Bottom of the lowest band, from local energies, in a rectangular lattice with plane group pg

A particle in the infinite continuum has H = −∇² + V, where

V = 0.3 C₁ − 0.3 C₂ − 0.2 C₃
C₁ = cos x
C₂ = sin x sin y
C₃ = sin 2y

The coordinates are the phases bᵢ·r of the cell's reciprocal basis, so ∇² = ∂x² + 2∂y², with energies in units of ħ²b₁²/2m. Reciprocal vectors G = (h, j) have integer entries, and |G|² = h² + 2j². Bound the least energy E₀, which is measured from V's mean.

Bounds are rounded outwards (lower ones down, upper ones up). Percentages come from the printed numbers.

Term by term V ≥ −(0.3×1 + 0.3×1 + 0.2×1) = −0.8, and subdividing the cell proves V ≥ v = −0.577. To improve on E₀ ≥ −0.577, write H = (∇ + ∇S)†·(∇ + ∇S) + ε, with S real and periodic. Here ε = V + ∇²S − |∇S|² is the local energy of exp(−S). The first term is nonnegative and annihilates exp(−S), so min ε ≤ E₀ ≤ max ε (Barta).

Build S from C₁, C₂ and C₃. Each symmetrized wave C below has −∇²C = tC, so its coefficient in ∇Cᵢ·∇Cⱼ is that in CᵢCⱼ times (tᵢ + tⱼ − t)/2.

wave | t | size at most
C₁ | 1 | 1
C₂ | 3 | 1
C₃ | 8 | 1
C₄ = sin x cos y | 3 | 1
C₅ = cos 2x | 4 | 1
C₆ = sin 2x sin y | 6 | 1
C₇ = cos 2y | 8 | 1
C₈ = cos x sin 2y | 9 | 1
C₉ = cos 2x cos 2y | 12 | 1
C₁₀ = sin x cos 3y | 19 | 1
C₁₁ = cos 4y | 32 | 1

C₁² = 1/2 + (1/2) C₅, so |∇C₁|² = 1/2 − (1/2) C₅
C₁C₂ = (1/2) C₆, so ∇C₁·∇C₂ = −(1/2) C₆
C₁C₃ = C₈, so ∇C₁·∇C₃ = 0
C₂² = 1/4 − (1/4) C₅ − (1/4) C₇ + (1/4) C₉, so |∇C₂|² = 3/4 − (1/4) C₅ + (1/4) C₇ − (3/4) C₉
C₂C₃ = (1/2) C₄ − (1/2) C₁₀, so ∇C₂·∇C₃ = 2 C₄ + 2 C₁₀
C₃² = 1/2 − (1/2) C₁₁, so |∇C₃|² = 4 + 4 C₁₁

For S = s₁C₁ + s₂C₂ + s₃C₃, ε has mean −0.5 s₁² − 0.75 s₂² − 4 s₃², and its terms include C₁ times 0.3 − s₁, C₂ times −0.3 − 3 s₂ and C₃ times −0.2 − 8 s₃.

The coefficients 0.3, −0.1 and −0.025 would make ∇²S cancel V. Taking just that, S = 0.3 C₁ − 0.1 C₂ − 0.025 C₃ gives
ε = −0.055 − 0.01 C₄ + 0.0475 C₅ − 0.03 C₆ − 0.0025 C₇ + 0.0075 C₉ − 0.01 C₁₀ − 0.0025 C₁₁.
The waves add up to at most 0.11000 in size, so E₀ ≥ −0.1650.

Tuned for the true minimum, S = 0.23 C₁ − 0.087 C₂ − 0.025 C₃ gives
ε = −0.03462675 + 0.07 C₁ − 0.039 C₂ − 0.0087 C₄ + 0.02834225 C₅ − 0.02001 C₆ − 0.00189225 C₇ + 0.00567675 C₉ − 0.0087 C₁₀ − 0.0025 C₁₁.
At (π/2, π/2), ε ≈ −0.0969, and subdivision proves −0.1077 ≤ ε ≤ 0.078 everywhere.

Since min ε is concave in S, it can be maximized numerically, and then proved by subdivision. The listed waves join S in order of their terms' sizes in the last ε above. The shortfall is measured from the upper end of −0.0530193 ≤ E₀ ≤ −0.0530192, which Ritz's method and a Schur complement give in 414 fully symmetric functions (the ground state is positive, so it has that symmetry).

waves in S | rounded coefficients of C₁, C₂, C₃ | E₀ ≥ | relative shortfall | time
C₁, C₂ and C₃ | 0.24, −0.087, −0.026 | −0.1074 | 103% | 43 ms
+ C₅, C₆ | 0.28, −0.092, −0.025 | −0.0774 | 46% | 57 ms
+ C₄, C₉, C₁₀ | 0.28, −0.097, −0.025 | −0.0635 | 20% | 57 ms
+ C₇, C₈, C₁₁ | 0.28, −0.099, −0.025 | −0.0591 | 11% | 54 ms
+ 11 more from the previous row's ε | 0.29, −0.100, −0.025 | −0.0547 | 3.2% | 94 ms
+ 22 more from the previous row's ε | 0.29, −0.10, −0.025 | −0.05368 | 1.2% | 0.5 s

Second-order perturbation theory gives −0.3²×(1/2)/1 − 0.3²×(1/4)/3 − 0.2²×(1/2)/8 ≈ −0.05500, which is provably too low, by about 3.7% of |E₀|.

Scale V by λ, and compare the first row's bound and relative shortfall with those of the Schur complement on the 9 functions of least t, which lowers λV among the rest to a floor proved afresh for each λ. Barta's bounds use the unrounded coefficients.

λ | E₀ at most | floor of λV | rounded coefficients in S | Barta | Schur
0.25 | −0.0034291311 | −0.145 | 0.073, −0.024, −0.0063 | −0.00823 (140%) | −0.0034291397 (0.00025%)
1 | −0.0530192 | −0.577 | 0.24, −0.087, −0.026 | −0.1074 (103%) | −0.0530270 (0.015%)
4 | −0.6280 | −2.31 | 0.52, −0.25, −0.097 | −0.920 (46%) | −0.6318 (0.61%)
16 | −4.59 | −9.22 | 0.95, −0.58, −0.29 | −5.69 (24%) | −5.28 (15%)

The Schur bound is the higher at each of these depths.